Testing six moments of three qubits

X, Y, Z are Pauli matrices. Does any state have these means?
  (a) ⟨X₁Z₂⟩ = −0.1, ⟨X₂X₃⟩ = −0.9, ⟨Y₁Y₂⟩ = 0.2, ⟨Z₁X₂⟩ = −0.1, ⟨Z₁Z₂⟩ = −0.5, ⟨Z₂X₃⟩ = −0.3
  (b) ⟨X₁Z₂⟩ = −0.2, ⟨X₂X₃⟩ = −0.6, ⟨Y₁Y₂⟩ = 0.5, ⟨Z₁X₂⟩ = 0.5, ⟨Z₁Z₂⟩ = −0.7, ⟨Z₂X₃⟩ = 0.1
  (c) ⟨X₁Z₂⟩ = −0.1, ⟨X₂X₃⟩ = 1, ⟨Y₁Y₂⟩ = 0, ⟨Z₁X₂⟩ = 0.3, ⟨Z₁Z₂⟩ = 0.3, ⟨Z₂X₃⟩ = −0.3
  (d) ⟨X₁Z₂⟩ = 1, ⟨X₂X₃⟩ = 0, ⟨Y₁Y₂⟩ = −0.9, ⟨Z₁X₂⟩ = −0.8, ⟨Z₁Z₂⟩ = −0.1, ⟨Z₂X₃⟩ = 0.1

(a) For A = x₁ + x₂·iY₁ + x₃·Z₁Z₂ + x₄·iY₂ + x₅·X₂X₃ with real x, every state has ⟨A†A⟩ = xᵀMx ≥ 0. Here Mᵢⱼ is the real part of ⟨Oᵢ†Oⱼ⟩, for the operators O in A:
  M₁₁ = 1; M₁₂ = 0; M₁₃ = ⟨Z₁Z₂⟩; M₁₄ = 0; M₁₅ = ⟨X₂X₃⟩
  M₂₂ = 1; M₂₃ = ⟨X₁Z₂⟩; M₂₄ = ⟨Y₁Y₂⟩; M₂₅ = 0
  M₃₃ = 1; M₃₄ = ⟨Z₁X₂⟩; M₃₅ = 0
  M₄₄ = 1; M₄₅ = −⟨Z₂X₃⟩
  M₅₅ = 1
With the given numbers, M = [[1, 0, −0.5, 0, −0.9], [0, 1, −0.1, 0.2, 0], [−0.5, −0.1, 1, −0.1, 0], [0, 0.2, −0.1, 1, 0.3], [−0.9, 0, 0, 0.3, 1]]. No principal 2 × 2 minor is negative. Completing squares,
  10xᵀMx = (1/10)(10x₁ − 5x₃ − 9x₅)² + (1/10)(10x₂ − x₃ + 2x₄)² + (1/190)(−45x₃ + 30x₄ + 19x₅)² + (1/43890)(599x₃ + 462x₄)² − (2641/231)x₃².

The squared forms are independent, so a negative coefficient makes xᵀMx negative for some x, and no state has these means. For example, A = 2 + Z₁Z₂ + 2X₂X₃ demands 9 + 4⟨Z₁Z₂⟩ + 8⟨X₂X₃⟩ ≥ 0, but 9 + 4·(−0.5) + 8·(−0.9) = −0.2.

(b) With the given numbers, M = [[1, 0, −0.7, 0, −0.6], [0, 1, −0.2, 0.5, 0], [−0.7, −0.2, 1, 0.5, 0], [0, 0.5, 0.5, 1, −0.1], [−0.6, 0, 0, −0.1, 1]]. Completing squares,
  10xᵀMx = (1/10)(10x₁ − 7x₃ − 6x₅)² + (1/10)(10x₂ − 2x₃ + 5x₄)² + (1/30)(12x₃ + 15x₄ − 2x₅)² + (1/1410)(−51x₃ + 94x₅)² − (457/235)x₃².

No state has these means: A = 2 + iY₁ + 2Z₁Z₂ − iY₂ + X₂X₃ demands 11 + 8⟨Z₁Z₂⟩ + 4⟨X₂X₃⟩ + 4⟨X₁Z₂⟩ − 2⟨Y₁Y₂⟩ − 4⟨Z₁X₂⟩ + 2⟨Z₂X₃⟩ ≥ 0, but 11 + 8·(−0.7) + 4·(−0.6) + 4·(−0.2) − 2·0.5 − 4·0.5 + 2·0.1 = −0.6.

(c) With the given numbers, M = [[1, 0, 0.3, 0, 1], [0, 1, −0.1, 0, 0], [0.3, −0.1, 1, 0.3, 0], [0, 0, 0.3, 1, 0.3], [1, 0, 0, 0.3, 1]]. Completing squares,
  10xᵀMx = (1/10)(10x₂ − x₃)² + (1/10)(10x₁ + 3x₃ + 10x₅)² + (3x₃ + x₄ − x₅)² + (1/9)(9x₄ + 4x₅)² − (25/9)x₅².

No state has these means: A = 2 − Z₁Z₂ + iY₂ − 2X₂X₃ demands 10 − 4⟨Z₁Z₂⟩ − 8⟨X₂X₃⟩ − 2⟨Z₁X₂⟩ + 4⟨Z₂X₃⟩ ≥ 0, but 10 − 4·0.3 − 8 − 2·0.3 + 4·(−0.3) = −1.

(d) With the given numbers, M = [[1, 0, −0.1, 0, 0], [0, 1, 1, −0.9, 0], [−0.1, 1, 1, −0.8, 0], [0, −0.9, −0.8, 1, −0.1], [0, 0, 0, −0.1, 1]]. Completing squares,
  10xᵀMx = (1/10)(10x₁ − x₃)² + (1/10)(−x₄ + 10x₅)² + (1/10)(10x₂ + 10x₃ − 9x₄)² + (1/45)(5x₃ + 9x₄)² − (59/90)x₃².

No state has these means: A = 3iY₁ − 2Z₁Z₂ + iY₂ demands 14 − 12⟨X₁Z₂⟩ + 6⟨Y₁Y₂⟩ − 4⟨Z₁X₂⟩ ≥ 0, but 14 − 12 + 6·(−0.9) − 4·(−0.8) = −0.2.